Ground-state conditions on ⟨XX + YY⟩ for the spin-1/2 XY model in a field on the bilayer kagome lattice, J = (0.5, 1), h = 0.8

Spins 1/2 with Pauli matrices X, Y, Z sit on the infinite bilayer kagome lattice. Its 2D cell has six sites (A1 to A6), and A2(0,1) is A2 shifted by (0,1) cells. Each cell's 15 bonds form two symmetry classes:
class 1, J₁ = 0.5: A1–A2, A1–A2(0,1), A1–A3, A1–A3(−1,1), A2–A3, A2–A3(−1,0), A4–A5, A4–A5(−1,1), A4–A6, A4–A6(0,1), A5–A6, A5–A6(1,0) (in a layer, making separate nets)
class 2, J₂ = 1: A1–A4, A2–A6, A3–A5 (rungs, making dimers)
H = Σ J (XᵢXⱼ + YᵢYⱼ) − h Σ Zᵢ counts each bond once, with h = 0.8. Bound t₂, the mean of ⟨XX + YY⟩ over the class-2 bonds, from both sides, for every periodic state that has the least energy per site, e.

Bounds and ranges are rounded outwards (lower ends down, upper ends up), and a tiny safety margin can shift even round values. Widths and percentages come from the printed numbers.

Let t₁, t₂ be the means of ⟨XX + YY⟩ over each class and m that of ⟨Z⟩ over the sites. Then e = t₁ + 0.5 t₂ − 0.8 m. Averaged over spin rotations about z, a bond has ⟨XX⟩ = ⟨YY⟩ = t/2. A ground state is stationary, ⟨[H, O]⟩ = 0 for any local O. It is also stable, ⟨P†[H, P]⟩ ≥ 0, as no local operator P can lower its energy (Bratteli–Kishimoto–Robinson). Both conditions are linear in the state, so they survive averaging over symmetries.

Call A1 site 0 and its neighbours A2, A3, A2(0,1), A3(−1,1), A4 sites 1 to 5. Then
  [H, X₀]/2i = −0.8 Y₀ − 0.5 Z₀Y₁ − 0.5 Z₀Y₂ − 0.5 Z₀Y₃ − 0.5 Z₀Y₄ − Z₀Y₅
  [H, Y₀]/2i = 0.8 X₀ + 0.5 Z₀X₁ + 0.5 Z₀X₂ + 0.5 Z₀X₃ + 0.5 Z₀X₄ + Z₀X₅
For P = aX₀ + ibY₀, stability reads a²(0.8 m − t₁ − 0.5 t₂) + 2ab(−0.8) + b²(0.8 m − t₁ − 0.5 t₂) ≥ 0 for all real a and b. In particular a = ±b gives 1.6 m − 2t₁ − t₂ − 1.6 ≥ 0 and 1.6 m − 2t₁ − t₂ + 1.6 ≥ 0.

Any state bounds e from above. These repeat a unit along the given cell vectors, perhaps with commuting or disjoint gates on top, so that interval arithmetic can evaluate them on the infinite lattice.
optimized unit | repeated by | e ≤
six unentangled spins | (1,0) (0,1) | −1.16 + 10⁻⁶
six spins with 15 commuting gates exp(−iθSᶻSᶻ), one a bond, in local axes | (1,0) (0,1) | −1.2523
two 12-site clusters | (2,−4) (1,0) | −1.2700
two 12-site clusters joined by eight 3-site gates | (2,−4) (1,0) | −1.2897

The matrix ⟨P†Q⟩ over any list of operators is positive semidefinite in every state. A ground state averaged over symmetries keeps its energy, so entries can be equated under translations and 24 point operations, and many vanish or coincide by spin symmetries and time reversal. Optimizing over the remaining entries, or moments, is a semidefinite program, whose dual certificate is verified in interval arithmetic. The list is centred on A1, with 1 included, and reach is the sum of an operator's sites' distances from the centre, in bonds. This positivity uses X, Y, Z to reach 3 (120); H's own bond strings to reach 4 (58); other Pauli strings on bonds to reach 2 (49); products of spins two steps apart to reach 2 (180). Stability uses X, Y, Z to reach 2 (54); bond strings to reach 1 (45). The equations come from those short products O of two listed operators whose commutator needs no new moment. Each row minimizes and maximizes t₂, and also e where no trial energy is assumed.
row | constraints | moments | equations | t₂ | width, of the possible 4 | e | seconds for t₂
1 | positivity, and e at most the unentangled state's | 986 | 0 | −1.967 to −0.582 | 35% | ≥ −1.3983 | 3
2 | positivity, and e at most the best trial state's | 986 | 0 | −1.855 to −0.916 | 23% | ≥ −1.3983 | 3
3 | positivity and stationarity, with no trial state | 986 | 6 | −1.895 to 1.883 | 94% | −1.3977 to 1.7633 | 3
4 | row 3, and stability for P on one site | 986 | 6 | −1.895 to 0.159 | 51% | −1.3977 to −0.7999 | 4
5 | row 3, and stability for sums of one-site operators | 1006 | 8 | −1.895 to 0.119 | 50% | −1.3977 to −0.7999 | 3
6 | row 5, with bond strings in those sums | 1192 | 36 | −1.886 to −0.363 | 38% | −1.3977 to −0.9468 | 5
7 | row 6 without stationarity | 1192 | 0 | −1.940 to −0.348 | 40% | −1.3983 to −0.9457 | 5
8 | row 6, and e at most the best trial state's | 1192 | 36 | −1.807 to −0.921 | 22% | ≥ −1.3977 | 6
9 | row 8 with longer lists | 2897 | 135 | −1.749 to −0.989 | 19% | ≥ −1.3573 | 46

Row 9 takes other Pauli strings on bonds to reach 3 (161); three-spin products to reach 2 (270) for positivity and X, Y, Z to reach 3 (120); bond strings to reach 2 (63) for stability. The trial energy alone (row 2) leaves a window of 0.939, stability and stationarity alone (row 6) leave 1.523, and together (row 8) they leave 0.886. With no wavefunction at all, the conditions prove e ≤ −0.9468, which is weaker than even the unentangled state.

The rows' certificates aren't printed. Row 9 gives the best lower bound on e, and a trial state the best upper one. So −1.3573 ≤ e ≤ −1.2897, which is 0.1297 to 0.1973 below the unentangled state's −1.16.
The result is −1.749 ≤ t₂ ≤ −0.989, from row 9. The unentangled state has −0.840, which is ruled out, and the best trial state has −1.366. Row 8 also bounds other symmetry-averaged means:
mean | proved range
t₁ | −0.608 to −0.342
m | −0.024 to 0.503
XX on A1–A5 (2 steps apart) | 0.155 to 0.265
XX on A1–A2(1,0) (2 steps apart) | −0.289 to 0.501
XX on A1–A1(1,0) (3 steps apart) | −0.641 to 0.620
XX on A1–A5(−1,0) (3 steps apart) | −0.524 to 0.343

At other fields, row 6 needs no trial state to give:
h | t₂ | e | width of e's range, relative to its lower end
0.2 | −1.890 to −0.118 | −1.3391 to −0.7028 | 48%
0.4 | −1.889 to −0.179 | −1.3481 to −0.7575 | 44%
0.6 | −1.888 to −0.240 | −1.3657 to −0.8354 | 39%
1 | −1.842 to −0.382 | −1.4434 to −1.0284 | 29%
1.2 | −1.654 to −0.341 | −1.5044 to −1.1999 | 20%
1.6 | −1.210 to −0.148 | −1.7073 to −1.5999 | 6.3%